A ladder of bounds on the lowest ¹Σ⁺, ³Σ⁺ and ³Π levels of Li₂He₂⁸⁺ (line with spacings R, 3R/2 and R, R = 1 bohr)

Two electrons move in the continuum around fixed nuclei: Li(1), Li(2), He(1) and He(2) lie on a line in that order, with spacings R, 3R/2 and R, where R = 1. In atomic units Ĥ = h₁ + h₂ + 1/r₁₂, with h = −∇²/2 − 3/r_Li(1) − 3/r_Li(2) − 2/r_He(1) − 2/r_He(2). Energies omit the nuclear repulsion, 4/1 + 9/1 + 6/1.5 + 2·6/2.5 + 6/3.5 ≈ 23.514. The point group is C∞v, of whose rotations about the z axis only multiples of 45° are used to sort the states. In each of the sectors ¹Σ⁺ (totally symmetric), ³Σ⁺ and ³Π (transforming like x), the levels are E₀ ≤ E₁ ≤ …, with each multiplet counted once. Enclose E₀.

Bounds are rounded outwards (lower ones and ρ down, upper ones up). Percentage gaps come from the printed numbers.

The simplest bound unites the centres. With the hydrogen-like g_A = −∇²/2 − 10/r_A, h = (3/10)g_Li(1) + (3/10)g_Li(2) + (1/5)g_He(1) + (1/5)g_He(2), so dropping the repulsion and filling each g's shells gives at least −100 for singlets (1s²) and −62.5 for triplets (1s 2s). The states of h below −2.86 are counted by the eigenvalues above 1 of its Birman–Schwinger kernel. Expanding that in 1540 Sturmians, with a bound on the rest, shows that eigenvalue number 19 is at most 0.971, so there are only 18: 8×σ + 4×π + δ. Gaussian orbitals |i⟩ approximate those, and 4×σ + 3×π more allow for correlation. Bounds on their residuals prove h ≥ Σ eᵢ|i⟩⟨i| − 2.86(1 − P), where P projects on all 28. These are the main ones used below, with their radius about the centre of charge, their mean inverse distance from each kind of centre (which shows where they sit) and their e:

orbital | √⟨r²⟩ | ⟨1/r_Li(1)⟩ | ⟨1/r_Li(2)⟩ | ⟨1/r_He(1)⟩ | ⟨1/r_He(2)⟩ | e
1σ | 1.03 | 1.67 | 2.49 | 0.58 | 0.36 | −9.995
2σ | 1.34 | 2.39 | 1.66 | 0.60 | 0.36 | −8.099
3σ | 1.40 | 0.49 | 0.74 | 2.01 | 1.24 | −7.111
4σ | 1.77 | 0.45 | 0.72 | 1.10 | 1.68 | −5.343
1π | 1.4 | 0.86 | 1.06 | 0.58 | 0.38 | −5.199
2π | 1.7 | 0.59 | 0.64 | 0.81 | 0.61 | −4.205
3π | 2.1 | 0.63 | 0.64 | 0.59 | 0.56 | −3.382

¹Σ⁺ has 12·13/2 (σ⊗σ) + 7·8/2 (π⊗π) + 1·2/2 (δ⊗δ) = 107 configurations. ³Σ⁺ has 12·11/2 (σ⊗σ) + 7·6/2 (π⊗π) = 87 configurations. ³Π has 12·7 (σ⊗π) + 7·1 (π⊗δ) = 91 configurations. Without repulsion a configuration has its bare energy, the sum of its e. A state with an electron outside P is only known to lie above −9.995 − 2.86 = −12.855, a ceiling on every bound from these orbitals. Bazley's projection restores part of the repulsion: by Cauchy–Schwarz, 1/r₁₂ is at least the operator that is (Q r₁₂ Q)⁻¹ on a set Q of configurations and 0 elsewhere, so that replacement lowers every level.

Alone in Q, a configuration is lifted by 1/⟨r₁₂⟩, which is less than its true ⟨1/r₁₂⟩, while the others stay at their bare energies. The lowest few are:

sector | configuration | bare | ⟨r₁₂⟩ | bare + 1/⟨r₁₂⟩ | ⟨1/r₁₂⟩
¹Σ⁺ | (1σ)² | −9.995 − 9.995 = −19.990 | 0.8184 | −18.77 | 1.65
¹Σ⁺ | 1σ 2σ | −9.995 − 8.099 = −18.094 | 0.7779 | −16.81 | 1.81
¹Σ⁺ | 1σ 3σ | −9.995 − 7.111 = −17.106 | 2.043 | −16.62 | 0.639
¹Σ⁺ | (2σ)² | −8.099 − 8.099 = −16.198 | 1.078 | −15.27 | 1.43
³Σ⁺ | 1σ 2σ | −9.995 − 8.099 = −18.094 | 1.218 | −17.27 | 0.938
³Σ⁺ | 1σ 3σ | −9.995 − 7.111 = −17.106 | 2.063 | −16.62 | 0.555
³Σ⁺ | 1σ 4σ | −9.995 − 5.343 = −15.338 | 2.323 | −14.91 | 0.538
³Σ⁺ | 2σ 3σ | −8.099 − 7.111 = −15.210 | 2.387 | −14.79 | 0.487
³Π | 1σ 1π | −9.995 − 5.199 = −15.194 | 1.340 | −14.45 | 0.880
³Π | 1σ 2π | −9.995 − 4.205 = −14.200 | 1.988 | −13.70 | 0.601
³Π | 1σ 3π | −9.995 − 3.382 = −13.377 | 2.115 | −12.90 | 0.604
³Π | 2σ 1π | −8.099 − 5.199 = −13.298 | 1.443 | −12.60 | 0.825

With Q made of all configurations of the lowest orbitals (13 s in all), each sector's first two levels are bounded as follows:

orbitals | size of Q in ¹Σ⁺ | E₀ ≥ | E₁ ≥ | size of Q in ³Σ⁺ | E₀ ≥ | E₁ ≥ | size of Q in ³Π | E₀ ≥ | E₁ ≥
1 | 1 | −18.769 | −18.094 | 0 | −18.094 | −17.106 | 0 | −15.194 | −14.200
2 | 3 | −18.716 | −17.106 | 1 | −17.273 | −17.106 | 0 | −15.194 | −14.200
3 | 6 | −18.702 | −16.841 | 3 | −17.264 | −16.597 | 0 | −15.194 | −14.200
4 | 10 | −18.691 | −16.840 | 6 | −17.257 | −16.577 | 0 | −15.194 | −14.200
7 | 16 | −18.663 | −16.834 | 10 | −17.253 | −16.576 | 5 | −14.436 | −14.200
11 | 31 | −18.653 | −16.811 | 22 | −17.235 | −16.572 | 14 | −14.427 | −13.675
18 | 47 | −18.641 | −16.806 | 34 | −17.231 | −16.570 | 36 | −14.403 | −13.661
22 | 71 | −18.620 | −16.792 | 55 | −17.228 | −16.568 | 55 | −14.398 | −13.648
28 | 107 | −18.573 | −16.764 | 87 | −17.202 | −16.562 | 91 | −14.376 | −13.638

For a normalized ψ of K symmetrized correlated Gaussians, λ = ⟨Ĥ⟩ is an upper bound and r = (Ĥ − λ)ψ is the residual. If λ < ρ ≤ E₁, then (Ĥ − E₀)(Ĥ − ρ) ≥ 0, which gives Temple's E₀ ≥ λ − ‖r‖²/(ρ − λ). Even with half its kinetic energy, h is certified to stay above −16.9. So with T the electrons' kinetic energy and any s > 0, Ĥ + c ≥ (T + s)/2 for c = 33.8 + s/2. Dividing the product by Ĥ + c discounts the residual's short wavelengths, and gives the weighted bound E₀ ≥ λ − μ(ρ + c)/(ρ − λ) for a certified μ ≥ 2⟨r|(T + s)⁻¹|r⟩. Both norms are rounded up far enough to cover the rounding of λ.

¹Σ⁺ has ρ = −16.764, s = 5 and c = 36.3:

K | λ | ‖r‖² | μ | Temple's bound | weighted bound | seconds
4 | −18.184 | 39.3 | 0.494 | −45.9 | −24.981 | 0.08
8 | −18.383 | 28.6 | 0.185 | −36.1 | −20.616 | 0.2
16 | −18.453 | 17.1 | 0.0492 | −28.6 | −19.023 | 0.4
32 | −18.473 | 9.41 | 0.0107 | −23.98 | −18.596 | 0.9
64 | −18.4778 | 4.58 | 0.00157 | −21.16 | −18.4957 | 2.6
128 | −18.47841 | 1.69 | 0.000159 | −19.465 | −18.48023 | 8.3
256 | −18.478468 | 0.638 | 1.40×10⁻⁵ | −18.851 | −18.478628 | 30

In the last row ρ − λ = 1.714468, so the weighted bound subtracts 1.40×10⁻⁵·19.536/1.714468 ≤ 0.000160.

³Σ⁺ has ρ = −16.562, s = 5 and c = 36.3:

K | λ | ‖r‖² | μ | Temple's bound | weighted bound | seconds
4 | −16.896 | 43.0 | 0.401 | −145.7 | −40.594 | 0.08
8 | −17.060 | 30.7 | 0.148 | −78.8 | −22.926 | 0.2
16 | −17.138 | 22.4 | 0.0664 | −56.1 | −19.414 | 0.4
32 | −17.167 | 10.2 | 0.0196 | −34.1 | −17.807 | 0.8
64 | −17.175 | 6.13 | 0.00337 | −27.2 | −17.284 | 2.2
128 | −17.1767 | 2.26 | 0.000372 | −20.86 | −17.1887 | 7.6
256 | −17.17685 | 0.860 | 3.53×10⁻⁵ | −18.58 | −17.17799 | 29

In the last row ρ − λ = 0.61485, so the weighted bound subtracts 3.53×10⁻⁵·19.738/0.61485 ≤ 0.00114.

³Π has ρ = −13.638, s = 10 and c = 38.8 (its Gaussians also reach ³Φ, which Bazley's bound puts above −12.855):

K | λ | ‖r‖² | μ | Temple's bound | weighted bound | seconds
4 | −14.126 | 21.5 | 0.252 | −58.2 | −27.120 | 0.1
8 | −14.261 | 15.4 | 0.103 | −39.0 | −18.422 | 0.3
16 | −14.327 | 11.2 | 0.0425 | −30.6 | −15.880 | 0.6
32 | −14.347 | 5.63 | 0.00956 | −22.29 | −14.687 | 1.6
64 | −14.3519 | 3.16 | 0.00192 | −18.78 | −14.4196 | 4.5
128 | −14.3526 | 1.41 | 0.000412 | −16.33 | −14.3672 | 15
256 | −14.35279 | 0.598 | 9.13×10⁻⁵ | −15.190 | −14.35601 | 47

In the last row ρ − λ = 0.71479, so the weighted bound subtracts 9.13×10⁻⁵·25.162/0.71479 ≤ 0.00322.

Here are the lower bounds together. In brackets is each one's gap to the best upper bound, relative to the ionization energy (the ion's ground energy, from a separate trial function, less this level's upper bound: −9.991 + 18.478 = 8.487 for ¹Σ⁺, −9.991 + 17.176 = 7.185 for ³Σ⁺, −9.991 + 14.352 = 4.361 for ³Π).

method | ¹Σ⁺ | ³Σ⁺ | ³Π
united centres | −100 (961%) | −62.5 (631%) | −62.5 (1104%)
bare | −19.990 (18%) | −18.094 (13%) | −15.194 (19%)
Bazley, one configuration | −18.769 (3.4%) | −17.273 (1.3%) | −14.448 (2.2%)
Bazley, 28 orbitals | −18.573 (1.1%) | −17.202 (0.35%) | −14.376 (0.53%)
Temple | −18.851 (4.4%) | −18.58 (20%) | −15.190 (19%)
weighted | −18.478628 (0.0019%) | −17.17799 (0.016%) | −14.35601 (0.074%)
E₀ ∈ | [−18.478628, −18.478468] | [−17.17799, −17.17685] | [−14.35601, −14.35279]

³Σ⁺ − ¹Σ⁺ is in [1.300478, 1.301778], and the first row whose bound on ³Σ⁺ proves that order is "bare". ³Π − ¹Σ⁺ is in [4.122458, 4.125838], and the first row whose bound on ³Π proves that order is "bare". Adding at least 23.514 for the centres puts ¹Σ⁺ above 5.035, at least 14.035 above separated ground-state Li²⁺ + Li²⁺ + He²⁺ + He²⁺ (−9/2 − 9/2 = −9). Adding at least 23.514 for the centres puts ³Σ⁺ above 6.336, at least 15.336 above separated ground-state Li²⁺ + Li²⁺ + He²⁺ + He²⁺. The lowest triplet is ³Σ⁺, as the same methods give ³Π ≥ −14.35601 and at least −12.855 in every other sector. The last trial functions have these means, which are not bounds (Σ runs over the electrons, and equivalent centres are averaged):

state | kinetic energy | r₁₂ | 1/r₁₂ | Σ1/r_Li(1) | Σ1/r_Li(2) | Σ1/r_He(1) | Σ1/r_He(2)
¹Σ⁺ | 8.021 | 0.945 | 1.374 | 3.516 | 4.534 | 1.143 | 0.718
³Σ⁺ | 9.585 | 1.34 | 0.869 | 3.877 | 3.938 | 1.307 | 0.786
³Π | 6.277 | 1.50 | 0.788 | 2.482 | 3.356 | 1.184 | 0.768